Is there a gap in a four-state chain with the moves 10 ↔ 23 and 12 ↔ 21?

Each site of an infinite chain has the states |0⟩, |1⟩, |2⟩, |3⟩, and H = Σhᵢ, where hᵢ acts on 2 consecutive sites as P₁ + P₂ + P₃, with orthogonal projectors on
P₁: 2|10⟩ − 3|23⟩
P₂: |12⟩ − |21⟩
P₃: |11⟩
Bound Δ, the infimum of the positive spectrum over all finite defects and domain walls between zero-energy states.

Lower bounds on the levels εₘ are rounded down.

The moves conserve the counts N(1) + N(2) and N(1) + N(3). Up to period 3, the repeating patterns on which no term acts are 0, 2, 3, 02, 03, 13, 002, 003, 013, 022, 032, 033 and 133.

On 3 sites, h₁+h₂ splits the strings on which it acts into connected classes:
010 023 (and 7 more with this spectrum): [[4,−6], [−6,9]]/13, eigenvalues 0, 1
011 (and 2 more with this spectrum): 1
110 123 213: [[34,−12,0], [−12,31,−13], [0,−13,13]]/26, characteristic polynomial (x − 1)(26x² − 52x + 9), eigenvalues (26 − √442)/26, 1, (26 + √442)/26
111: 2
112 121 211: [[3,−1,0], [−1,2,−1], [0,−1,3]]/2, eigenvalues 1/2, 3/2, 2
120 210 223: [[13,−13,0], [−13,21,−12], [0,−12,18]]/26, characteristic polynomial x(13x² − 26x + 11), eigenvalues 0, (13 − √26)/13, (13 + √26)/13
122 212 221: [[1,−1,0], [−1,2,−1], [0,−1,1]]/2, eigenvalues 0, 1/2, 3/2

Lower bounds. Let εₘ be the least nonzero level of m consecutive terms with open ends. Terms more than 1 apart commute, so their products are ≥ 0, and ‖h‖ ≤ 1. Squaring the block and adding its translates, as Knabe did, then gives Δ ≥ (mεₘ − 1)/(m − 1), which no length below makes positive. A semidefinite program also looks for a γ for which H² − γH splits into positive m-term pieces and positive distant products, so Δ ≥ γ.
m | largest matrix | εₘ ≥ | in the class of | unknowns in the program | γ | seconds
2 | 3 | 0.1913 | 110 | 3 | fails (≈ −0.029) | 0.03
3 | 6 | 0.1913 | 0110 | 30 | none | 0.07
4 | 10 | 0.1819 | 11220 | 208 | none | 0.2
5 | 20 | 0.1339 | 112222 | – | not run | 0.2

Upper bounds. H maps a finite defect in such patterns only to other shapes and positions of it, and any positive level among these is at least Δ (z is the Bloch phase per step, tried at ±1). A search of hundreds of defects for low levels gave these examples:
- …000 11131 000… and …000 111323 000… form a closed class, which stays in place. On it 13H = [[30,−6], [−6,35]]. Here the lowest level is 2.
- …000 1 000… and …000 23 000… form a closed class, which stays in place. On it 13H = [[4,−6], [−6,9]]. Here there is 1 zero mode, and the next level is 1.
- …222 1 222… only hops, in steps of 1. On it 2H = 2 − z − z⁻¹. Its rank is 0 at z = 1 but 1 at z = −1. So a band rises continuously from zero, as about 0.50 times the squared change in wave number.

Hence Δ = 0, and no block of any length could give a positive bound.